Classical Heisenberg spins on the oblique lattice, with J₁, J₂ and J₃

The infinite oblique lattice consists of the integer points (x, y), with metric R² = 3x² + 2xy + 4y². Each site has a classical unit vector S in three dimensions, and H = Σ J Sᵢ·Sⱼ, counting each pair once, with couplings labelled by symmetry class.

class | R² | example | pairs per site
1 | 3 | (0,0) to (1,0) | 1
2 | 4 | (0,0) to (0,1) | 1
3 | 5 | (1,0) to (0,1) | 1

Bound the ground-state energy per site, E₀, for (J₁, J₂, J₃) = (−10, 2, −9), (20, 3, 12), (8, 4, 5) and (−6, 5, −4).

Decimal bounds are rounded outwards (lower ones down, upper ones up). Gaps come from the printed bounds.

The Luttinger–Tisza method relaxes |S| = 1 on every site to ⟨|S|²⟩ = 1 on average. The energy is then a quadratic form in Fourier modes, so E₀ ≥ min λ(k), where λ is Λ = ½ Σ J e^(ik·r), summed over the separations r. Here k·r = ux + vy.
Λ = J₁ cos u + J₂ cos v + J₃ cos(u−v)

Symmetric points of the zone give:
k₁ = (0°, 0°): J₁ + J₂ + J₃
k₂ = (180°, 0°): J₂ − J₁ − J₃
k₃ = (0°, 180°): J₁ − J₂ − J₃
k₄ = (180°, 180°): J₃ − J₁ − J₂

For (−10, 2, −9), in terms of each class's mean C = ⟨Sᵢ·Sⱼ⟩, the energy per site is E = −10C₁ + 2C₂ − 9C₃ ≥ −21. A squared sum of the spins a, b, c, … of a cluster is never negative, and averaging it over the cluster's symmetry images constrains these means. Brackets give the classes of its pairs. Elaborate squares can do better than simple ones, but are listed only where they match the best bound from λ.
On the triangle a (0,0), b (1,0), c (0,1) [ab in class 1; ac in 2; bc in 3], ⟨|a − 2b + c|²⟩ = 6 − 4C₁ + 2C₂ − 4C₃, so L₁ = 3 − 2C₁ + C₂ − 2C₃ ≥ 0. So E + 17 = 2L₁ + 6(1 − C₁) + 5(1 − C₃) ≥ 0.
In floating point, λ = −17, 21, −3, −1 at the symmetric points. The least found is −17, at k₁.
Collinear spins at azimuth k·r on the site at r, with k = (0°, 0°), all at polar angle 90° (as whenever none is given), have C = (1, 1, 1) and E = −17. So E₀ = −17. Relative to the size of the upper bound, the gaps were 24% (bonds) and 0 (squares).

For (20, 3, 12), E = 20C₁ + 3C₂ + 12C₃ ≥ −35.
On the sites of L₁, ⟨|a + 2b + c|²⟩ = 6 + 4C₁ + 2C₂ + 4C₃, so L₂ = 3 + 2C₁ + C₂ + 2C₃ ≥ 0. So E + 29 = 3L₂ + 14(1 + C₁) + 6(1 + C₃) ≥ 0.
Here λ = 35, −29, 5, −11 at the symmetric points. The least found is −29, at k₂.
Collinear spins with k = (180°, 0°) have C = (−1, 1, −1) and E = −29. So E₀ = −29. The gaps were 21% (bonds) and 0 (squares). The lower bound used only ⟨|S|²⟩ = 1, so it holds for every mode. The uniform mode has eigenvalue 35, so at magnetization M, E ≥ −29 + 64M², and a field h ≥ 128, which adds −hM, saturates the spins.

For (8, 4, 5), E = 8C₁ + 4C₂ + 5C₃ ≥ −17.
On the sites of L₁, L₃ = ⟨|a + b + c|²⟩ = 3 + 2C₁ + 2C₂ + 2C₃ ≥ 0. So E + 21/2 = L₂ + (3/2)L₃ + 3(1 + C₁) ≥ 0.
Here λ = 17, −9, −1, −7 at the symmetric points. The least found is −9.4500, at k = (150.3°, −82.1°). A grid of N steps along each reciprocal period misses at most B(2π/N)²/8, where B sums bounds on Λ's second derivatives in those phases. With B = 22, the grids N = 8, 64, 8192 (refined only where needed, in interval arithmetic) have the least λ = −9.1924, −9.4470, −9.4500, and so prove E₀ ≥ −10.9, −9.474, −9.4501.
Coplanar spins with k = (150.3°, −82.1°) have C = (−0.86863151, 0.13744455, −0.61014516) and E ≤ −9.4499. So −9.4501 ≤ E₀ ≤ −9.4499. The gaps were 80% (bonds), 11% (squares) and 0.0021% (Luttinger–Tisza, all from the grid and rounding).

For (−6, 5, −4), E = −6C₁ + 5C₂ − 4C₃ ≥ −15.
On the sites of L₁, ⟨|2a − b + c|²⟩ = 6 − 4C₁ + 4C₂ − 2C₃, so L₄ = 3 − 2C₁ + 2C₂ − C₃ ≥ 0.
On the sites of L₁, L₅ = ⟨|a − b + c|²⟩ = 3 − 2C₁ + 2C₂ − 2C₃ ≥ 0. So E + 17/2 = L₄ + (3/2)L₅ + (1 − C₁) ≥ 0.
Here λ = −5, 15, −7, −3 at the symmetric points. The least found is −7.8167, at k = (41.6°, 127.1°). With B = 19, the grids N = 8, 64, 8192 have the least λ = −7.7782, −7.8100, −7.81667, and so prove E₀ ≥ −9.3, −7.833, −7.8167.
Coplanar spins with k = (41.6°, 127.1°) have C = (0.74780, −0.60321, 0.07846) and E ≤ −7.8166. So −7.8167 ≤ E₀ ≤ −7.8166. The gaps were 92% (bonds), 8.7% (squares) and 0.0013% (Luttinger–Tisza, all from the grid and rounding).